Inner projections for two particles in a two-dimensional trap, with dipolar repulsion

Two particles in ℝ² have H = ½(p₁² + p₂² + r₁² + r₂²) + V in oscillator units, with V = 50/r³ at distance r. E is the lowest level with relative angular momentum 2 (as for bosons) and an unexcited centre of mass.

Bounds are rounded outwards (lower ones down, upper ones up). Gaps come from the printed numbers.

Write the state as f(r) times the free r² exp(−r²/4). On f, H = 4 + K + V, and means ⟨…⟩ have the weight r⁵ exp(−r²/2). Here Krᵏ = k rᵏ − k(k + 4) rᵏ⁻², so Kr = −5/r + r and Kr² = −12 + 2r². Its levels are 0, 2, 4, 6, … ⟨Krᵏ⟩ = 0 and ⟨r⟩ = μ = (15/8)√(π/2) ≈ 2.349964 give ⟨r⁻¹⟩ = (1/5)μ, ⟨r²⟩ = 6, ⟨r³⟩ = 7μ, ⟨r⁴⟩ = 48, ⟨r⁵⟩ = 63μ, ⟨r⁶⟩ = 480 and ⟨r⁷⟩ = 693μ.

Schwarz's inequality gives V ≥ |g⟩⟨g|/⟨g²/V⟩ for any g. Choosing g = (K − ε)f makes this weaker repulsion solvable: it lifts as many of K's levels above ε as the quadratic form G = ⟨fg⟩ + ⟨g²/V⟩ has negative directions. Try f = 1, with Kf = 0 and 1/V = r³/50:
⟨r³f²⟩ = ⟨r³⟩ = 7μ.
So G ≈ 0.32899ε² − ε, negative from 0 to 3.040. K's next level is 2, so this proves only E − 4 ≥ 2.

At ε = 2.568, two levels must be lifted:
f = 1 + 0.117r − 0.141r²
g = −0.585/r − 0.876 − 0.183456r + 0.080088r²
⟨fg⟩ ≈ −0.5671
⟨g²/V⟩ ≈ 0.2918;
f = 1 − 1.58r + 0.625r²
g = 7.9/r − 10.068 + 2.47744r − 0.355r²
⟨fg⟩ ≈ −3.35398
⟨g²/V⟩ ≈ 3.35351.
G ≈ [[−0.2753, 0.000316], [0.000316, −0.00047]] is negative definite, so E − 4 ≥ 2.568. Bazley's projection on 1, 2, 4, 8 and 16 of K's eigenfunctions gives 2.000, 2.517, 2.5770, 2.579739 and 2.57976005.

Building f from the first n of 1, r, r², …, with Rayleigh–Ritz in the same, encloses E − 4. Gaps are relative to V's shift of this level, about 2.58.
n | lower | upper | gap | time
2 | 1.99 | 3.18 | 46% | 9 ms
3 | 2.568 | 2.602 | 1.3% | 10 ms
4 | 2.5792 | 2.5805 | 0.050% | 10 ms
6 | 2.579757 | 2.579768 | 0.00043% | 20 ms
8 | 2.5797598 | 2.5797625 | 0.00010% | 30 ms
12 | 2.579760847 | 2.579760862 | 5.8×10⁻⁷% | 60 ms
So 6.579760847 ≤ E ≤ 6.579760862.